N-representability conditions along a potential curve: starting from 7 electrons in 6 orbitals of the radical [C]#CC(C)Cl

We compare three geometries.
A. The radical C₄H₄Cl (SMILES [C]#CC(C)Cl, with its heavy atoms numbered from the left). Bond lengths in Å: C1–C2 1.20; C2–C3 1.46.
B. The radical C₄H₄Cl, with its C2–C3 bond stretched from 1.46 to 2.30 Å. Bond lengths in Å: C1–C2 1.19.
C. The radical C₄H₄Cl, with its C2–C3 bond stretched from 1.46 to 3.25 Å. Bond lengths in Å: C1–C2 1.20.

We keep 7 electrons in 6 localized ROHF/6-31G orbitals of the doublet, and freeze the other 38. Filled in the mean field: 1 = σ(C2–C3), 2 = sp(C1), 3 = π(C1–C2). Half filled: 4 = π′(C1–C2). Empty: 5 = σ*(C2–C3), 6 = π*(C1–C2).

H = Σ h_pq E_pq + ½ Σ (pq|rs)(E_pq E_rs − δ_qr E_ps), where E_pq = a_p†a_q + b_p†b_q, and a and b annihilate up and down electrons. Our bounds are for this finite model, defined by these rounded integrals, with h_pq = h_qp, (pq|rs) = (qp|rs) = (rs|pq) and all others zero. Repulsion integrals under 8 were replaced by their mean field. All energies are in millihartree. H leaves out the nuclear repulsion and the frozen electrons' energy, which change with the geometry, so only the gaps can be compared between geometries. Each integral is given at A/B/C.
h11 = −3233/−2531/−2377, h22 = −2682/−2626/−2559, h33 = −2915/−2771/−2699, h44 = −2876/−2778/−2705, h55 = −2143/−1863/−1448, h66 = −2590/−2485/−2421, h12 = 22/80/129, h13 = −5/0/0, h15 = −329/−445/−456, h24 = 1/0/1, h25 = 4/−61/−156, h36 = 71/13/1, h45 = 1/0/1, h56 = 2/3/2
(11|11) = 713/520/491, (11|22) = 230/217/218, (11|33) = 410/361/360, (11|44) = 402/367/365, (11|55) = 660/454/318, (11|66) = 381/352/364, (22|22) = 646/635/612, (22|33) = 384/390/389, (22|44) = 383/384/386, (22|55) = 227/187/160, (22|66) = 474/463/448, (33|33) = 488/482/477, (33|44) = 443/444/440, (33|55) = 395/285/205, (33|66) = 481/483/483, (44|44) = 479/487/481, (44|55) = 390/289/207, (44|66) = 443/449/449, (55|55) = 666/523/468, (55|66) = 369/279/207, (66|66) = 523/520/517
(13|13) = 29/27/31, (14|14) = 24/28/32, (15|15) = 155/136/102, (16|16) = 26/30/37, (23|23) = 26/29/31, (24|24) = 26/27/30, (25|25) = 0/9/20, (26|26) = 62/60/57, (34|34) = 20/20/20, (35|35) = 18/10/0, (36|36) = 134/138/139, (45|45) = 18/11/0, (46|46) = 14/14/14, (56|56) = 20/13/0
(11|12) = 0/0/−11, (11|15) = 17/69/104, (11|25) = −15/−20/−13, (11|36) = −129/−109/−111, (22|12) = 0/−12/−21, (22|15) = 39/46/41, (22|25) = 25/48/74, (22|36) = 126/130/128, (33|12) = 0/−14/−24, (33|15) = 88/102/95, (33|25) = 0/13/30, (33|36) = −32/−20/−13, (44|12) = 0/−15/−24, (44|15) = 86/104/97, (44|25) = 0/12/30, (44|36) = −24/−22/−14, (55|12) = 0/10/17, (55|15) = −11/−46/−71, (55|25) = −14/−30/−47, (55|36) = −119/−75/−41, (66|12) = 0/−16/−26, (66|15) = 85/101/99, (66|25) = 11/21/40, (66|36) = 25/21/14
(12|15) = 0/−14/−17, (13|16) = −27/−27/−32, (13|35) = 20/16/11, (13|56) = −22/−17/−14, (14|45) = 20/17/12, (15|25) = 0/12/20, (15|36) = −39/−43/−41, (16|26) = −10/−13/−14, (16|35) = −20/−16/−12, (16|56) = 22/18/15, (23|26) = 37/39/39, (25|36) = 10/19/25, (35|56) = −18/−11/0

We want one set of conditions that bounds the energy E of the lowest doublet well at all three geometries. Which are needed where? The variational 2-RDM (two-electron reduced density matrix) lower bound, or bootstrap, is a semidefinite program. Its unknowns are the one- and two-body moments (expectation values), and it minimizes ⟨H⟩ under conditions that the true state meets. The moments that it finds, the minimizer, need not be those of any state. They can be taken real, and averaged over spin rotations and the changes of orbitals' signs that leave H unchanged. For an open shell, averaging over rotations makes the program smaller but the bound weaker. We start with the sum rules ⟨N⟩ = 7, ⟨E_pq N⟩ = 7⟨E_pq⟩ and ⟨S²⟩ = ¾, and with ⟨O†O⟩ ≥ 0 for every O that removes two electrons (the P condition), adds two (Q) or moves one (G). At each step we try further conditions, going on to larger ones, up to a limit, if none gains much. We shortlist them by their results, and from that list keep the cheapest that lowers the largest gap at least two thirds as much as the best.

For orbital 1, say, n1 = E11, m1 = 2 − n1, q1 = n1 − 1, S1 is its spin, and z1, s1 and d1 project on zero, single and double occupation. Numbers are computed in floating point unless they are called proved. Proved bounds are rounded outwards. Unproved energies and gains can be off by 1 in their last digit, as we round them so that they add up. Working uses the printed numbers, an expectation value given without working uses the unrounded moments, and a 0 may be a small number rounded.

The upper bounds come from trial states. Their main configurations are given as the number of electrons in each orbital, with their weights rounded down.
At A, the lowest doublet eigenvector is at −12356.596, with 222100 96.4%, 220102 2.1%, 022120 0.53%, 202102 0.35%, 121111 0.18%, 212200 0.16%.
At B, the lowest doublet eigenvector is at −10982.796, with 222100 91.6%, 022120 2.9%, 220102 2.2%, 122110 1.3%, 121111 0.69%, 202102 0.30%.
At C, the lowest doublet eigenvector is at −10415.441, with 222100 84.4%, 122110 5.3%, 022120 3.6%, 220102 1.9%, 121111 1.2%, 212110 0.88%.

Step 1. P, Q and G leave gaps of 8.894, 16.003 and 20.482.

We look at A. We show a few of the moments, rounded, in units of 10⁻⁴. We mostly pick ones that differ a lot from the trial state's, or that a test below depends on.
moment | meaning | trial state | minimizer
d6 | π*(C1–C2) doubly occupied | 252 | 348
m2 | holes in sp(C1) | 93 | 1258
q4 | excess electrons in π′(C1–C2) | 19 | 1391
s4 | π′(C1–C2) singly occupied | 9981 | 8606
S3·S6 | spin correlation of π(C1–C2) and π*(C1–C2) | −7 | −83
E63 | an electron from π(C1–C2) to π*(C1–C2) | 219 | 442
E62² | a pair from sp(C1) to π*(C1–C2) | −1173 | −1643
Against the trial state, the minimizer changes the terms of H that move no electrons by +21.12. Among the others, it saves most on moving an electron from π(C1–C2) to π*(C1–C2) (−15.19).

To find the numbered tests, we scan thousands of simple inequalities at the minimizer, and pick a few that it breaks, favouring short ones with a large estimated gain. For contrast, we sometimes add one that it meets.

(1) W = 2 S3·S6 − S2·S6 vanishes unless π*(C1–C2) has an unpaired electron. If only orbital 3 has one too, W ≥ −3/2, and if only 2 has, W ≥ −¼. If both have, W is ¼ in the quartet and −¼ ± ½√7 in the doublets. So, rounding down, W ≥ −(13/8) s6.
⟨(13/8) s6 + 2 S3·S6 − S2·S6⟩ = (13/8)(49) + 2(−83) − 81 ≈ −167, which is impossible. The trial state gives 27.2.

We look at B. The unit is now 10⁻³.
moment | meaning | trial state | minimizer
d6 | π*(C1–C2) doubly occupied | 28 | 43
q4 | excess electrons in π′(C1–C2) | 0 | 179
s4 | π′(C1–C2) singly occupied | 1000 | 820
S3·S6 | spin correlation of π(C1–C2) and π*(C1–C2) | −3 | −15
E63 | an electron from π(C1–C2) to π*(C1–C2) | 0 | 24
Against the trial state, the minimizer changes the terms of H that move no electrons by +30.08. Among the others, it saves most on moving an electron from π(C1–C2) to π*(C1–C2) (−16.46), then two electrons from sp(C1) and π(C1–C2) to σ*(C2–C3) and π*(C1–C2) (−5.16).

(2) The spin of π(C1–C2) can couple to π*(C1–C2) only while that holds one electron, and S3·S6 is −¾ in a singlet and ¼ in a triplet. So S3·S6 ≥ −¾ s6.
⟨¾ s6 + S3·S6⟩ = ¾(6) + (−15) = −10.5, which is impossible. The trial state gives 4.6. Mixing in 10.5/15.1 ≈ 70% of the trial state would repair it, so alone it can close at most that much of the gap.

We look at C.
moment | meaning | trial state | minimizer
d6 | π*(C1–C2) doubly occupied | 26 | 46
q4 | excess electrons in π′(C1–C2) | 1 | 176
s4 | π′(C1–C2) singly occupied | 999 | 823
m1n6 | holes in σ(C2–C3) times electrons in π*(C1–C2) | 26 | 115
E63 | an electron from π(C1–C2) to π*(C1–C2) | −22 | 3
Against the trial state, the minimizer changes the terms of H that move no electrons by +36.47. Among the others, it saves most on moving an electron from π(C1–C2) to π*(C1–C2) (−15.16), then an electron from σ(C2–C3) to σ*(C2–C3) (−9.14), then two electrons from sp(C1) and π(C1–C2) to σ*(C2–C3) and π*(C1–C2) (−6.00).

(3) W = 2 S3·S6 + S5·S6 vanishes unless π*(C1–C2) has an unpaired electron. If only orbital 3 has one too, W ≥ −3/2, and if only 5 has, W ≥ −¾. If both have, W is ¾ in the quartet and −¾ ± ½√3 in the doublets. So, rounding down, W ≥ −(13/8) s6.
⟨(13/8) s6 + 2 S3·S6 + S5·S6⟩ = (13/8)(10) + 2(−19) + (−8) = −29.75, which is impossible. The trial state gives 7.6. So alone it can close at most 29.75/37.35 ≈ 80% of the gap.

(4) An odd number of electrons in σ(C2–C3), π(C1–C2) and π*(C1–C2) leaves a net spin. With Y = m1 + m3 − n6 − 1 and T = S1 + S3 + S6, Y + 2Tz is odd, so its square is at least 1, and averaging over rotations gives 3Y² + 4T² ≥ 3.
⟨Y²⟩ = ⟨1 − m1 − m3 + 3 n6 + 2 z1 + 2 z3 + 2 d6 + 2 m1m3 − 2 m1n6 − 2 m3n6⟩ = 1000 − 187 − 174 + 3(101) + 2(60) + 2(27) + 2(46) + 2(55) − 2(115) − 2(175) = 738
⟨T²⟩ = ⟨¾ s1 + ¾ s3 + ¾ s6 + 2 S1·S3 + 2 S1·S6 + 2 S3·S6⟩ = ¾(66) + ¾(120) + ¾(10) + 2(−20) + 2(3) + 2(−19) = 75
⟨3Y² + 4T² − 3⟩ = 3(738) + 4(75) − 3000 = −486, which is impossible. The trial state gives 73.

Erdahl's T1 condition is ⟨O†O + OO†⟩ ≥ 0 for any sum O of products of three annihilators. The three-body terms cancel. T2 is like T1, but for products of a creator followed by two annihilators. Braces limit O to some orbitals. Three sets in braces give the orbitals for each of O's three factors. Doublet or quartet limits O to that spin. We can ask that a few orbitals have a positive reduced density matrix, with only the electron numbers and spins that the other orbitals can complete. Its higher moments are new unknowns, shared with any other condition on those orbitals.
A condition's cost is its number of Lagrange multipliers: one for an equation or inequality, and r(r + 1)/2 for each spin block with r rows, which makes 2034 for P, Q and G. Its gain is the rise in the bound when we add it and solve again.
To search for good orbitals for a type of condition, we estimate the gains of many choices at one geometry, solve with up to three of the most promising, and list the best at that geometry. Other candidates may just take the orbitals of a numbered test. In all we solve with 20 conditions, and list 12.
condition | cost | gain at A | gain at B | gain at C | largest gap
(2) alone | 1 | 0.382 | 1.085 | 0.849 | 19.633
(3) alone | 1 | 0.395 | 1.422 | 1.587 | 18.895
density matrix of {3,6} | 15 | 0.429 | 1.112 | 1.108 | 19.374
(4) for every choice of orbitals | 20 | 0.201 | 0.803 | 0.661 | 19.821
quartet T2 on {1,3,6} | 45 | 0.640 | 2.087 | 2.506 | 17.976
T2 on {5,6}†{6}{1,2,3} | 99 | 1.138 | 3.283 | 3.657 | 16.825
T2 on {2,5,6}†{6}{1,3} | 99 | 0.698 | 3.078 | 3.579 | 16.903
density matrix of {3,5,6} | 104 | 0.587 | 2.141 | 2.991 | 17.491
density matrix of {1,3,6} | 104 | 0.641 | 2.758 | 4.340 | 16.142
(1) for every choice of orbitals | 120 | 1.039 | 1.477 | 1.286 | 19.196
doublet T1 on {6}{1,2,3}{1,2,3,5} | 120 | 1.289 | 2.285 | 3.286 | 17.196
quartet T2 on {1,2,3,6} | 300 | 1.748 | 2.947 | 3.407 | 17.075
We keep T2 on {5,6}†{6}{1,2,3}, and the gaps become 7.756, 12.720 and 16.825.

Step 2. The largest gap is at C.
moment | meaning | trial state | minimizer
q4 | excess electrons in π′(C1–C2) | 1 | 186
s4 | π′(C1–C2) singly occupied | 999 | 814
m2q4 | holes in sp(C1) times excess electrons in π′(C1–C2) | 1 | 123
m3n6 | holes in π(C1–C2) times electrons in π*(C1–C2) | 107 | 181
E63 | an electron from π(C1–C2) to π*(C1–C2) | −22 | 1

(5) X = m3 − n6, or 2 less the electrons in π(C1–C2) and π*(C1–C2), takes integer values, so X² ≥ X.
⟨X⟩ = ⟨m3 − n6⟩ = 187 − 97 = 90
⟨X²⟩ = ⟨m3 + n6 + 2 z3 + 2 d6 − 2 m3n6⟩ = 187 + 97 + 2(25) + 2(39) − 2(181) = 50
⟨½X(X − 1)⟩ = ½(50) − ½(90) = −20, which is impossible. The trial state gives 13.5.

(6) An odd number of electrons in σ(C2–C3), sp(C1), π′(C1–C2) and σ*(C2–C3) leaves a net spin. With Y = m1 + m2 − q4 − n5 and T = S1 + S2 + S4 + S5, Y + 2Tz is odd, so 3Y² + 4T² ≥ 3.
⟨Y²⟩ = ⟨1 + m1 + m2 + n5 + 2 z1 + 2 z2 − s4 + 2 d5 + 2 m1m2 − 2 m1q4 − 2 m1n5 − 2 m2q4 − 2 m2n5 + 2 q4n5⟩ = 1000 + 193 + 135 + 232 + 2(59) + 2(13) − 814 + 2(69) + 2(108) − 2(104) − 2(321) − 2(123) − 2(153) + 2(105) = 52
⟨T²⟩ = ⟨¾ s1 + ¾ s2 + ¾ s4 + ¾ s5 + 2 S1·S2 + 2 S1·S4 + 2 S1·S5 + 2 S2·S4 + 2 S2·S5 + 2 S4·S5⟩ = ¾(76) + ¾(110) + ¾(814) + ¾(94) + 2(−19) + 2(10) + 2(−29) + 2(3) + 2(−33) + 2(−29) = 626.5
⟨3Y² + 4T² − 3⟩ = 3(52) + 4(626.5) − 3000 = −338, which is impossible. The trial state gives 95. So alone it can close at most 338/433 ≈ 78% of the gap.

(7) Let T = S1 + S2 + S5, the spin of σ(C2–C3), sp(C1) and σ*(C2–C3), and X = s2 − s1 − s5. If just 2 is singly occupied, X = 1 and a spin is left over, so T² ≥ ¾. Otherwise X ≤ 0. So T² ≥ ¾X.
⟨T² − ¾X⟩ = ⟨(3/2) s1 + (3/2) s5 + 2 S1·S2 + 2 S1·S5 + 2 S2·S5⟩ = (3/2)(76) + (3/2)(94) + 2(−19) + 2(−29) + 2(−33) = 93, so it holds. The trial state gives 165.

We solve with 16 conditions, and list 9.
condition | cost | gain at A | gain at B | gain at C | largest gap
(6) alone | 1 | 0.000 | 0.082 | 0.459 | 16.366
(5) for every choice of orbitals | 15 | 0.000 | 0.006 | 0.360 | 16.465
T2 on {1,2} | 39 | 0.007 | 0.005 | 0.000 | 16.825
quartet T2 on {1,3,6} | 45 | 0.118 | 0.467 | 0.548 | 16.277
density matrix of {1,4,5} | 104 | 0.698 | 1.560 | 0.796 | 16.029
density matrix of {1,2,5} | 104 | 0.468 | 1.330 | 1.673 | 15.152
quartet T2 on {2,3,5,6} | 300 | 1.085 | 0.320 | 0.472 | 16.353
T2 on {1,2,5}†{3,6}{1,3,6} | 345 | 0.218 | 1.306 | 1.712 | 15.113
doublet T1 on {1,3,6}{1,3,6}{2,3,5,6} | 351 | 1.697 | 3.080 | 3.965 | 12.860
We keep doublet T1 on {1,3,6}{1,3,6}{2,3,5,6}, and the gaps become 6.059, 9.640 and 12.860.

Step 3. The largest gap is at C.
moment | meaning | trial state | minimizer
q4 | excess electrons in π′(C1–C2) | 1 | 103
s4 | π′(C1–C2) singly occupied | 999 | 896
m3q4 | holes in π(C1–C2) times excess electrons in π′(C1–C2) | 0 | 66
S4·S6 | spin correlation of π′(C1–C2) and π*(C1–C2) | 2 | 14
E63 | an electron from π(C1–C2) to π*(C1–C2) | −22 | −7

(8) The spin of π′(C1–C2) can couple to π*(C1–C2) only while that holds one electron. So S4·S6 ≤ ¼ s6.
⟨¼ s6 − S4·S6⟩ = ¼(28) − 14 = −7, which is impossible. The trial state gives 3.1. So alone it can close at most 7/10.1 ≈ 69% of the gap.

(9) An odd number of electrons in π(C1–C2), π′(C1–C2) and π*(C1–C2) leaves a net spin. With Y = m3 − q4 − n6 and T = S3 − S4 + S6, Y + 2Tz is odd, so 3Y² + 4T² ≥ 3.
⟨Y²⟩ = ⟨1 + m3 + n6 + 2 z3 − s4 + 2 d6 − 2 m3q4 − 2 m3n6 + 2 q4n6⟩ = 1000 + 109 + 98 + 2(32) − 896 + 2(35) − 2(66) − 2(156) + 2(37) = 75
⟨T²⟩ = ⟨¾ s3 + ¾ s4 + ¾ s6 − 2 S3·S4 + 2 S3·S6 − 2 S4·S6⟩ = ¾(45) + ¾(896) + ¾(28) − 2(11) + 2(−12) − 2(14) ≈ 653
⟨3Y² + 4T² − 3⟩ = 3(75) + 4(653) − 3000 = −163, which is impossible. The trial state gives 100. So alone it can close at most 163/263 ≈ 62% of the gap.

We solve with 38 conditions, and list 12. From a long list like this one we also drop some at random, but never the best of all at that geometry.
condition | cost | gain at A | gain at B | gain at C | largest gap
(8) alone | 1 | 0.065 | 0.093 | 0.195 | 12.665
(9) alone | 1 | 0.004 | 0.055 | 0.436 | 12.424
(8) for every choice of orbitals | 30 | 0.176 | 0.262 | 0.201 | 12.659
(9) for every choice of orbitals | 60 | 0.140 | 0.055 | 0.436 | 12.424
density matrix of {2,3,6} | 104 | 1.922 | 0.595 | 0.315 | 12.545
density matrix of {1,4,5} | 104 | 0.464 | 1.061 | 0.718 | 12.142
density matrix of {3,4,6} | 104 | 1.764 | 0.865 | 0.950 | 11.910
density matrices of {1,2,5}, {2,4,6}, {3,4,6} and {4,5,6} | 416 | 2.573 | 2.074 | 2.032 | 10.828
T1 on {1,2,3,5,6} | 875 | 1.820 | 2.921 | 2.797 | 10.063
all of T1 | 2695 | 3.866 | 4.057 | 4.170 | 8.690
quartet T2 | 4095 | 3.129 | 2.635 | 2.850 | 10.010
T2 on {1,2,3,5,6}†{1,5,6}{1,2,3,5} | 6085 | 2.994 | 3.080 | 3.411 | 9.449
We keep T1 on {1,2,3,5,6}, and the gaps become 4.239, 6.719 and 10.063.

Step 4. The largest gap is at C. The unit is now 10⁻⁴.
moment | meaning | trial state | minimizer
q4 | excess electrons in π′(C1–C2) | 6 | 1012
s4 | π′(C1–C2) singly occupied | 9993 | 8955
m1n5 | holes in σ(C2–C3) times electrons in σ*(C2–C3) | 2396 | 2987
q4n5 | excess electrons in π′(C1–C2) times electrons in σ*(C2–C3) | 1 | 419
E63 | an electron from π(C1–C2) to π*(C1–C2) | −224 | −171

(10) This tests the amplitude for moving an electron from σ(C2–C3) to sp(C1) with the T2 operators u = E41a5, v = E42a5 and w = E41a1, writing (u,v) for ⟨u†v + vu†⟩.
(u,u) = ⟨½ m1 + ½ n5 + ½ m1q4 − ½ m1n5 − ½ q4n5 − 2 S1·S4⟩ = ½(2013) + ½(2236) + ½(433) − ½(2987) − ½(419) − 2(246) = 146
(v,v) = ⟨½ m2 + ½ n5 + ½ m2q4 − ½ m2n5 − ½ q4n5 − 2 S2·S4⟩ = ½(966) + ½(2236) + ½(594) − ½(835) − ½(419) − 2(87) = 1097
(w,w) = ⟨½ − ½ m1 − ½ q4 + z1 + ½ m1q4⟩ = 5000 − ½(2013) − ½(1012) + 485 + ½(433) = 4189
(u,v) = ⟨½ E21n5 + E41E24⟩ = ½(−892) + (−152) = −598
(u,w) = ⟨−½ E51m1 − ½ E51q4 − ½ E41E54⟩ = −½(653) − ½(−196) − ½(−1424) = 483.5
(v,w) = ⟨½ E21E51⟩ = ½(−282) = −141
For O = 7u + 3v − w, (O,O) = 49(146) + 9(1097) + 4189 + 42(−598) − 14(483.5) − 6(−141) = −9823, which is impossible. The trial state gives 7867.

T2′ extends T2 by letting each of its two squares add its own single annihilators, on any of the same orbitals, to O.
We solve with 13 conditions, and list 8.
condition | cost | gain at A | gain at B | gain at C | largest gap
(10) with any coefficients | 6 | 0.000 | 0.150 | 0.198 | 9.865
T2 on {4}†{1,2}{1,5} | 34 | 0.001 | 0.205 | 0.260 | 9.803
T2 on {1,4,5} | 423 | 0.316 | 0.399 | 0.085 | 9.978
density matrix of {1,2,4,5} | 846 | 1.096 | 1.316 | 2.372 | 7.691
T2′ on {1,3,4,5,6}†{4,5}{1,3,5,6} | 4285 | 1.758 | 0.986 | 0.602 | 9.461
T2 on {1,2,4,5,6}†{1,2,6}{3,4,6} | 4475 | 0.997 | 0.941 | 1.293 | 8.770
T2′ on {1,4,5,6}†{1,3,5,6}{1,4,5,6} | 6073 | 1.515 | 1.230 | 0.958 | 9.105
T2′ on {1,2,3,6}†{1,3,5,6}{2,3,5,6} | 6073 | 1.878 | 1.646 | 1.813 | 8.250
We keep the density matrix of {1,2,4,5}, and the gaps become 3.143, 5.403 and 7.691.

Step 5. The largest gap is at C.
moment | meaning | trial state | minimizer
d6 | π*(C1–C2) doubly occupied | 263 | 339
q4 | excess electrons in π′(C1–C2) | 6 | 946
s4 | π′(C1–C2) singly occupied | 9993 | 9048
S4·S6 | spin correlation of π′(C1–C2) and π*(C1–C2) | 19 | 105
E63 | an electron from π(C1–C2) to π*(C1–C2) | −224 | −168

(11) W = S5·S6 − 3 S4·S6 vanishes unless π*(C1–C2) has an unpaired electron. If only orbital 5 has one too, W ≥ −¾, and if only 4 has, W ≥ −¾. If both have, W is −½ in the quartet and ½ ± ½√13 in the doublets. So, rounding down, W ≥ −(11/8) s6.
⟨(11/8) s6 + S5·S6 − 3 S4·S6⟩ = (11/8)(242) + (−117) − 3(105) ≈ −99, which is impossible. The trial state gives 134.

We solve with 10 conditions, and list 6.
condition | cost | gain at A | gain at B | gain at C | largest gap
(11) for every choice of orbitals | 120 | 0.428 | 0.169 | 0.069 | 7.622
density matrix of {1,2,3,6} | 846 | 1.731 | 1.680 | 2.199 | 5.492
T2 on {1,3,5,6} | 2380 | 0.142 | 0.173 | 0.381 | 7.310
doublet T1 | 2485 | 1.112 | 0.647 | 0.851 | 6.840
quartet T2 | 4095 | 1.019 | 0.963 | 1.391 | 6.300
T2′ on {1,2,3,5,6}†{3,6}{1,2,3,5,6} | 4725 | 1.430 | 2.166 | 3.058 | 4.633
We keep the density matrix of {1,2,3,6}, and the gaps become 1.412, 3.723 and 5.492.

Step 6. The largest gap is at C.
moment | meaning | trial state | minimizer
q4 | excess electrons in π′(C1–C2) | 6 | 848
s4 | π′(C1–C2) singly occupied | 9993 | 9121
m3q4 | holes in π(C1–C2) times excess electrons in π′(C1–C2) | 1 | 634
S4·S6 | spin correlation of π′(C1–C2) and π*(C1–C2) | 19 | 178
E51 | an electron from σ(C2–C3) to σ*(C2–C3) | −1762 | −1804

(12) W = S3·S6 − 2 S4·S6 vanishes unless π*(C1–C2) has an unpaired electron. If only orbital 3 has one too, W ≥ −¾, and if only 4 has, W ≥ −½. If both have, W is −¼ in the quartet and ¼ ± ½√7 in the doublets. So, rounding down, W ≥ −(9/8) s6.
⟨(9/8) s6 + S3·S6 − 2 S4·S6⟩ = (9/8)(258) + (−87) − 2(178) ≈ −153, which is impossible. The trial state gives 103. So alone it can close at most 153/256 ≈ 60% of the gap.

(13) An odd number of electrons in sp(C1), π(C1–C2), π′(C1–C2) and π*(C1–C2) leaves a net spin. With Y = m2 + m3 − q4 − n6 and T = S2 + S3 − S4 + S6, Y + 2Tz is odd, so 3Y² + 4T² ≥ 3.
⟨Y²⟩ = ⟨1 + m2 + m3 + n6 + 2 z2 + 2 z3 − s4 + 2 d6 + 2 m2m3 − 2 m2q4 − 2 m2n6 − 2 m3q4 − 2 m3n6 + 2 q4n6⟩ = 340
⟨T²⟩ = ⟨¾ s2 + ¾ s3 + ¾ s4 + ¾ s6 + 2 S2·S3 − 2 S2·S4 + 2 S2·S6 − 2 S3·S4 + 2 S3·S6 − 2 S4·S6⟩ = 7030
⟨3Y² + 4T² − 3⟩ = 3(340) + 4(7030) − 30000 = −860, which is impossible. The trial state gives 1912. So alone it can close at most 860/2772 ≈ 31% of the gap.

We solve with 11 conditions, and list 8.
condition | cost | gain at A | gain at B | gain at C | largest gap
(12) alone | 1 | 0.000 | 0.067 | 0.211 | 5.281
(13) alone | 1 | 0.210 | 0.381 | 0.187 | 5.305
T2 on {3,5,6}†{2,4}{3,5,6} | 837 | 0.142 | 0.116 | 0.343 | 5.149
density matrix of {2,3,4,6} | 846 | 0.541 | 1.032 | 1.693 | 3.799
T2 on {1,4,5,6} | 2380 | 0.110 | 0.163 | 0.344 | 5.148
T2 on {3,4,5,6} | 2380 | 0.114 | 0.119 | 0.341 | 5.151
doublet T1 | 2485 | 0.195 | 0.548 | 1.172 | 4.320
T2′ on {1,2,5,6}†{1,2,5,6}{1,4,5,6} | 6073 | 0.134 | 0.185 | 0.424 | 5.068
We keep the density matrix of {2,3,4,6}, and the gaps become 0.871, 2.691 and 3.799.

The non-parallelity error, the largest gap less the smallest, has gone from 11.588 to 2.928. For comparison, P, Q and G would leave 2.193, 6.272 and 9.219 with all of T1 at a cost of 2695, or 0.027, 0.368 and 1.120 with all of T2′ at a cost of 30201.

For the member of the multiplet with Sz = S, which S₊ annihilates, instead of the average over rotations, P, Q and G alone would cost 5772 and leave an energy gap of 3.694 at A, 8.361 at B and 12.684 at C.

For the conditions that we kept, the Lagrange multipliers write H as a constant plus terms with nonnegative expectation values (a sum-of-squares certificate, too long to print). Rounding them and the trial states, checking in exact arithmetic and rounding the result outwards proves −12357.467 ≤ E(A) ≤ −12356.595, −10985.488 ≤ E(B) ≤ −10982.796 and −10419.241 ≤ E(C) ≤ −10415.440.
Evaluating the certificate in the trial state shows where the remaining gap at C is, rounded so as to add up: 0.167 in P, 0.279 in Q, 1.554 in G, 0.073 in T2 on {5,6}†{6}{1,2,3}, 0.405 in T1 on {1,2,3,5,6}, 0.628 in the density matrix of {1,2,4,5}, 0.387 in the density matrix of {1,2,3,6} and 0.306 in the density matrix of {2,3,4,6}. The other condition has under 0.001.